Grand potential of free fermions on the bilayer Lieb lattice with two types of bond at T = 1

The infinite bilayer Lieb lattice has sites A to F in each cell (r₁,r₂). With a bare letter meaning cell 0, the bonds of type 1 are the translates of A–B, A–C, A–C(−1,0), A–E, A–E(0,−1), B–D, B–D(−1,0), B–F and B–F(0,−1); those of type 2 are the translates of C–D and E–F. Spinless fermions hop with the one-particle matrix h, whose elements are −3 on type 1 and −1 on type 2, with site energies 2 on A, B and 0 on C, D, E, F measured from the chemical potential. With Boltzmann's constant 1, bound W = 1/3 − T ln 2 − Ω, where Ω is the grand potential per site.

Bounds are rounded outwards (lower ones down, upper ones up), and the gaps between them come from the printed numbers. The factor by which the site weights grow is rounded up to a multiple of 1/2.

Over h's eigenvalues ε, Ω = ⟨ε⟩/2 − T⟨ln 2cosh(ε/2T)⟩. So W is the mean of g(x) = ln cosh((1/2)√x) over the spectrum of x = h². As a sum of T ln(1 + x/ν²) over Matsubara frequencies ν, g has derivatives of alternating sign. The absolute entries of h map the site weights (7, 7, 4, 4, 4, 4) to (83, 83, 46, 46, 46, 46), at most 12 times as much, so x ≤ 144.

Summing the squares in a row of hᵏ gives the diagonal of h²ᵏ.
At A and B, h²: 5×3² + 2² = 49; h⁴: 49² + 5×12² + 4×9² + 4×6² = 3589; h⁶: 315² + 206² + 4×186² + 4×63² + 4×42² + 4×36² + 12×27² = 316909.
At C, D, E and F, h²: 2×3² + 1² = 19; h⁴: 19² + 2×12² + 6×9² + 2×6² = 1207; h⁶: 2×186² + 91² + 6×45² + 2×42² + 36² + 6×27² + 6×18² = 100765.

For k = 0, 1, …, the moments mₖ = ⟨xᵏ⟩ begin 1, 29, 2001, 172813, 16800089, 1758931269, 193731747001, 22134837697253. The means of (144 − x)xᵏ begin 115, 2175, 115331, 8084983, 660281547, 59554355735.

A Gauss, Radau or Lobatto rule replaces the spectrum by a few weighted nodes with the same moments up to order K, fixing none, one or both ends of x's range as nodes. The others are the roots of a polynomial that is orthogonal under the weight which vanishes at those ends. The rule integrates a Hermite interpolant of g, whose remainder has one sign, so rules with a node at 0 give lower bounds and the others upper bounds.
K = 1: Lobatto gives (115/144) g(0) + (29/144) g(144), so W ≥ 1.068.
   Gauss gives g(29), so W ≤ 2.005.
K = 2: Radau gives (40/69) g(0) + (29/69) g(69), so W ≥ 1.454.
   Radau gives 0.9194 g(435/23) + (232/2877) g(144) ≈ 1.374 + 0.428, so W ≤ 1.802.
K = 3: Lobatto gives 0.5138 g(0) + 0.45087 g(53.026) + 0.03536 g(144) ≈ 0 + 1.329 + 0.188, so W ≥ 1.517.
   Gauss, from the roots of 145x² − 14348x + 125947, gives 0.7576 g(9.736) + 0.2424 g(89.22) ≈ 0.690 + 0.977, so W ≤ 1.667.
K = 4: Radau, from the roots of 125947x² − 17675471x + 469080640, gives 0.4445 g(0) + 0.4218 g(35.54) + 0.13368 g(104.80) ≈ 0 + 0.9660 + 0.5916, so W ≥ 1.557.
   Radau, from the roots of x² − 79.57x + 502.0, gives 0.6857 g(6.909) + 0.2943 g(72.66) + 0.01999 g(144) ≈ 0.4737 + 1.0504 + 0.1061, so W ≤ 1.631.
K = 5: Lobatto, from the roots of x² − 117.58x + 2517.5, gives 0.4113 g(0) + 0.3962 g(28.15) + 0.1809 g(89.43) + 0.01158 g(144) ≈ 0 + 0.778 + 0.730 + 0.061, so W ≥ 1.569.
   Gauss, from the roots of 965333x³ − 165567759x² + 6573008616x − 26138255834, gives 0.60327 g(4.466) + 0.311374 g(53.3047) + 0.085351 g(113.74) ≈ 0.2881 + 0.9211 + 0.3960, so W ≤ 1.606.

Gaps are relative to the last row's midpoint, W ≈ 1.59, and some odd K are skipped.
K | W ≥ | W ≤ | gap/W
6 | 1.578 | 1.597 | 1.2%
7 | 1.5815 | 1.5910 | 0.60%
8 | 1.5842 | 1.5892 | 0.31%
10 | 1.5859 | 1.5874 | 0.094%
12 | 1.58659 | 1.58699 | 0.025%
14 | 1.58676 | 1.58688 | 0.0075%
16 | 1.586820 | 1.586852 | 0.0020%
18 | 1.5868355 | 1.5868443 | 0.00055%
20 | 1.5868394 | 1.5868421 | 0.00017%
These rules and 20 exact moments took 0.3 s. The high-temperature series begins with about 3.625 − 10.42 + 60.00 − 442.7 ≈ −389.5, with growing terms. At K = 8, knowing only x ≤ 288 gives W ≤ 1.5902, and having no ceiling W ≤ 1.5910, which multiply the gap by 1.2 and 1.4.

The derivatives of ½√x tanh(√x/2T) and of √x alternate too. At K = 20, the first gives the energy −1.691797 ≤ ⟨H − μN⟩ ≤ −1.691768 per site, hence for the entropy s = (⟨H − μN⟩ − Ω)/T, 0.254856 ≤ s ≤ 0.254888. The second gives −1.819 ≤ Ω ≤ −1.804 at T = 0.